Certified bond orders and spin correlations of a C₈H₈ hydrocarbon with one square in the Pariser–Parr–Pople model

The molecule is C₈H₈, with the SMILES C=CC1=CC(C=C)=C1. Its eight carbons, numbered in that order, have one π orbital each, and the eight bonds are 1–2–…–7, 3–8 and 5–8. The Hamiltonian is H = −Σ tᵢⱼhᵢⱼ + U Σ nᵢ↑nᵢ↓ + Σ Vᵢⱼ(nᵢ − 1)(nⱼ − 1), where hᵢⱼ = Σσ (c†ᵢσ cⱼσ + h.c.) hops along a bond. The hopping tᵢⱼ is 2.6 eV on 1–2 and 6–7, 2.2 eV on 2–3 and 5–6, and 2.4 eV on the other bonds, with U = 8 eV. The geometry is idealized as flat, with bonds of 1.4 Å, regular rings, radial bonds from the rings and 120° angles in the chains; 1–2–3–4 and 8–5–6–7 are trans. The last sum has each pair of atoms once. At r Å apart, Vᵢⱼ is the screened form U/(2√(1 + 0.6117r²)) rounded to 0.01 eV, which at the shortest distances gives 2.70 eV at 1.40 Å, 2.17 eV at 1.98 Å and 1.87 eV at 2.42 Å.

Consider the lowest state of this finite lattice model with eight π electrons and total spin S = Sᶻ = 0, or the equal mixture if there are several. We bound its expectation values of 10 local operators X, such as h₁₂, n₄↑n₄↓ and S₁·S₂. A bond's order is ⟨hᵢⱼ⟩/2.

Bounds are rounded outwards (lower ones down, upper ones up). Ratios and percentages come from the printed numbers.

The Hückel levels are ±5.416, ±3.406, ±2.304 and 0 (twice) eV, so eight free electrons leave an open shell, with two in the two orbitals at 0 eV. A Lanczos vector of spin 0 over 4900 determinants shows that the lowest singlet has ⟨H⟩ ≤ −14.4642 eV, against −13.1200 eV for the best determinant found, a correlation energy of 1.3442 eV. So that singlet's ⟨X⟩ lies between the least and greatest values over all moments that obey its ceiling on ⟨H⟩, make ⟨A†B⟩ a positive semidefinite matrix, and have ⟨A†Z⟩ = 0 for Z = Σnᵢ − 8 and the total Sᶻ and S⁺. They are also invariant under spin rotations, particle–hole conjugation and the symmetry (1↔7, 2↔6, 3↔5, 4↔8). A and B run over 1, cᵢσ, nᵢ, nᵢ↑nᵢ↓, cᵢ↑cᵢ↓ and the spins Sᵢ and the families below, together with adjoints, spin-rotated images and i ↔ j.

level | added | moments | ⟨H⟩ ≥ | room under the ceiling | room/correlation energy | seconds for all X
1 | nᵢ↓cᵢ↑ on the 8 atoms | 96 | −16.3176 | 1.8534 | 138% | 1.9
2 | c†c and cc on all 28 pairs (the D, Q and G conditions); Sᶻᵢcⱼ↑ + S⁻ᵢcⱼ↓ on the 8 bonds | 436 | −14.6291 | 0.1649 | 12% | 15
3 | nᵢcⱼ↑ on the 8 bonds; c†ⱼ↓cᵢ↑cᵢ↓ on the 8 bonds; Sᶻᵢcₖ↑ + S⁻ᵢcₖ↓ on the 8 pairs i, k two bonds apart | 797 | −14.5337 | 0.0695 | 5.2% | 32
4 | stationarity conditions, ⟨[H, A†B]⟩ = 0, true of any eigenstate, for A and B of the form cᵢ↑ or nᵢ↓cᵢ↑ | 817 | −14.5333 | 0.0691 | 5.1% | 34

Each end of each interval on ⟨X⟩ has its own verified certificate.

X | level 1 | level 2 | level 3 | level 4 | symmetry-averaged trial state
h₁₂ | [0.74, 1.97] | [1.35, 1.77] | [1.449, 1.717] | [1.480, 1.699] | 1.618
h₂₃ | [0.09, 1.55] | [0.54, 1.04] | [0.623, 0.953] | [0.680, 0.884] | 0.763
h₃₄ | [−0.03, 1.84] | [0.43, 1.34] | [0.564, 1.201] | [0.571, 1.192] | 0.883
h₃₈ | [−0.03, 1.84] | [0.44, 1.35] | [0.576, 1.212] | [0.582, 1.204] | 0.892
h₁₂ − h₂₃ | [−0.63, 1.77] | [0.36, 1.18] | [0.526, 1.066] | [0.629, 0.988] | 0.855
n₂↑n₂↓ | [0.05, 0.34] | [0.117, 0.191] | [0.132, 0.180] | [0.133, 0.180] | 0.158
n₄↑n₄↓ | [0.02, 0.27] | [0.078, 0.138] | [0.089, 0.130] | [0.089, 0.129] | 0.108
S₁·S₂ | [−0.69, 0.69] | [−0.524, −0.359] | [−0.500, −0.392] | [−0.496, −0.398] | −0.455
S₂·S₃ | [−0.65, 0.65] | [−0.235, −0.047] | [−0.201, −0.074] | [−0.197, −0.076] | −0.122
S₄·S₈ | [−0.72, 0.72] | [0.016, 0.174] | [0.106, 0.166] | [0.106, 0.165] | 0.149

Level 2 proves that bond 1–2 has a higher order than 2–3 and that the spins on atoms 4 and 8 are ferromagnetically correlated. Subtracting level 4's intervals of h₁₂ and h₂₃ would give [0.596, 1.019], 1.18 times as wide as bounding the difference itself. Stationarity narrows the intervals by 2% for S₄·S₈ up to 38% for h₂₃.

A worse trial state raises the ceiling. At level 3 the interval for h₂₃ then grows like this:

ceiling raised by | room | interval | width/√room
0 | 0.0695 | [0.623, 0.953] | 1.3
0.07 | 0.1395 | [0.552, 1.018] | 1.2
0.2 | 0.2695 | [0.458, 1.102] | 1.2
1 | 1.0695 | [0.139, 1.379] | 1.2

From the first row to the third, the width goes as the room to the power 0.49, near the ½ expected if the least energy at fixed ⟨X⟩ is quadratic in ⟨X⟩.